Ising tree of seven spins with a staggered mode

With Pauli matrices X, Y, Z, and no cut-off on the quanta, whose energy is the unit,
H = h + a†a + gV(a + a†), g = 0.2,
h = 0.5(X₁ + X₂ + X₃ + X₄ + X₅ + X₆ + X₇) + Z₁Z₂ + Z₂Z₃ + Z₃Z₄ + Z₄Z₅ + Z₄Z₇ + Z₅Z₆,
V = X₁ − X₂ + X₃ − X₄ + X₅ − X₆ + X₇.
Enclose the lowest energy E.

Bounds are rounded outwards (lower ones down, upper ones up). Gaps come from the printed numbers.

h has the lowest level −6.613. With |A|² = A†A, dropping |a + gV|² leaves h − 0.04V² ≥ −6.867, where
V² = 7 − 2(X₁X₂ − X₁X₃ + X₁X₄ − X₁X₅ + X₁X₆ − X₁X₇ + X₂X₃ − X₂X₄ + X₂X₅ − X₂X₆ + X₂X₇ + X₃X₄ − X₃X₅ + X₃X₆ − X₃X₇ + X₄X₅ − X₄X₆ + X₄X₇ + X₅X₆ − X₅X₇ + X₆X₇).
The bound ignores the commutators
C = [h, V] = 2i(Y₁Z₂ − Z₁Y₂ − Y₂Z₃ + Z₂Y₃ + Y₃Z₄ − Z₃Y₄ − Y₄Z₅ + Z₄Y₅ − Y₄Z₇ + Z₄Y₇ + Y₅Z₆ − Z₅Y₆),
D = [V, C] = −8(Y₁Y₂ + Z₁Z₂ + Y₂Y₃ + Z₂Z₃ + Y₃Y₄ + Z₃Z₄ + Y₄Y₅ + Z₄Z₅ + Y₄Y₇ + Z₄Z₇ + Y₅Y₆ + Z₅Z₆),
C†C = 48 − 8(X₁X₂ − Y₁Y₃ − Z₁Z₃ + X₂X₃ − Y₂Y₄ − Z₂Z₄ + X₃X₄ − Y₃Y₅ − Z₃Z₅ − Y₃Y₇ − Z₃Z₇ + X₄X₅ − Y₄Y₆ − Z₄Z₆ + X₄X₇ + X₅X₆ − Y₅Y₇ − Z₅Z₇) + 8(Y₁Z₂Y₃Z₄ − Y₁Z₂Z₃Y₄ − Z₁Y₂Y₃Z₄ + Z₁Y₂Z₃Y₄ − Y₁Z₂Y₄Z₅ + Y₁Z₂Z₄Y₅ + Z₁Y₂Y₄Z₅ − Z₁Y₂Z₄Y₅ − Y₁Z₂Y₄Z₇ + Y₁Z₂Z₄Y₇ + Z₁Y₂Y₄Z₇ − Z₁Y₂Z₄Y₇ + Y₁Z₂Y₅Z₆ − Y₁Z₂Z₅Y₆ − Z₁Y₂Y₅Z₆ + Z₁Y₂Z₅Y₆ + Y₂Z₃Y₄Z₅ − Y₂Z₃Z₄Y₅ − Z₂Y₃Y₄Z₅ + Z₂Y₃Z₄Y₅ + Y₂Z₃Y₄Z₇ − Y₂Z₃Z₄Y₇ − Z₂Y₃Y₄Z₇ + Z₂Y₃Z₄Y₇ − Y₂Z₃Y₅Z₆ + Y₂Z₃Z₅Y₆ + Z₂Y₃Y₅Z₆ − Z₂Y₃Z₅Y₆ + Y₃Z₄Y₅Z₆ − Y₃Z₄Z₅Y₆ − Z₃Y₄Y₅Z₆ + Z₃Y₄Z₅Y₆ − Y₄Y₅Z₆Z₇ + Y₄Z₅Y₆Z₇ + Z₄Y₅Z₆Y₇ − Z₄Z₅Y₆Y₇).

Eigenstates have ⟨[H, Va]⟩ = ⟨(C − V)a − gV²⟩ = 0. Adding cg times this and its adjoint turns the square into |a + g(1 − c)V − gcC|², and leaves h − g²[(1 + c²)V² − c(1 − c)D + c²C†C]. Its lowest level, a lower bound on E for any c, is at least −6.795 at c = 0.05, −6.749 at 0.1, −6.730 at 0.15, −6.738 at 0.2 and −6.772 at 0.25 (near the best of eleven values tried, 60 ms in all). For c = 0.15 the operator is
h − 0.0409V² + 0.0051D − 0.0009C†C.

The adiabatic bound works with the coordinate q = (a + a†)/2 instead. The zero-point energy of an oscillator of frequency κ gives a†a ≥ (1 − κ²)q² − (1 − κ)/2, and what is left can be minimized at each q. The lowest level of h + 0.4qV is concave in q, so it lies above its chords, and its slope is at most 2.8 in size. At q = −1.6, −1.4, …, 1.6 it is at least −7.068, −6.91, −6.785, −6.689, −6.623, −6.584, −6.571, −6.581, −6.614, −6.667, −6.74, −6.835, −6.951, −7.091, −7.256, −7.447, −7.668. With κ = 0.65 the worst piece is −6.594 − 0.365q + 0.5775q² − 0.175, at q ≈ 0.316, so E ≥ −6.827. A finer and wider grid gives −6.802 at κ = 0.75, and a coherent state at q = 0.15 gives E ≤ −6.628.

Ritz gives −6.6738 with 1 quantum, −6.6810 with 2 and −6.682118 with 4. From below, E ≥ x if every 128×128 pivot Fₙ = h + n − x − (n + 1)g²VFₙ₊₁⁻¹V is positive, where a completed square shows Fₙ ≥ n/2 for large n. With that and Ritz at 19 quanta, E is in [−6.6821312, −6.6821311] (0.3 s). Relative to the shift from h's level (≈ 0.0691) the gaps are 268% (square), 69% (commutator) and 173% (adiabatic).

uncertified means | h | V² | D | C†C
lowest level at c = 0 | −6.58 | 7.23 | 43.12 | 80.52
at c = 0.15 | −6.59 | 6.71 | 41.23 | 79.83
Ritz state, with ⟨a†a⟩ ≈ 0.039 | −6.56 | 6.26 | 39.54 | 82.36

As g varies, with the lower bounds on the left:
g | square | commutator (c) | adiabatic (κ) | E | coherent state
0.05 | −6.628 | −6.620 (0.15) | −6.645 (0.96) | [−6.617, −6.616] | −6.613
0.1 | −6.671 | −6.640 (0.15) | −6.686 (0.92) | [−6.629, −6.628] | −6.616
0.15 | −6.748 | −6.675 (0.15) | −6.737 (0.85) | [−6.650, −6.649] | −6.620
0.2 | −6.867 | −6.730 (0.15) | −6.802 (0.75) | [−6.683, −6.682] | −6.628
0.3 | −7.349 | −6.991 (0.15) | −7.032 (0.35) | [−6.832, −6.831] | −6.674
0.4 | −9.376 | −9.173 (0.1) | −9.528 (0.05) | [−9.063, −9.062] | −9.033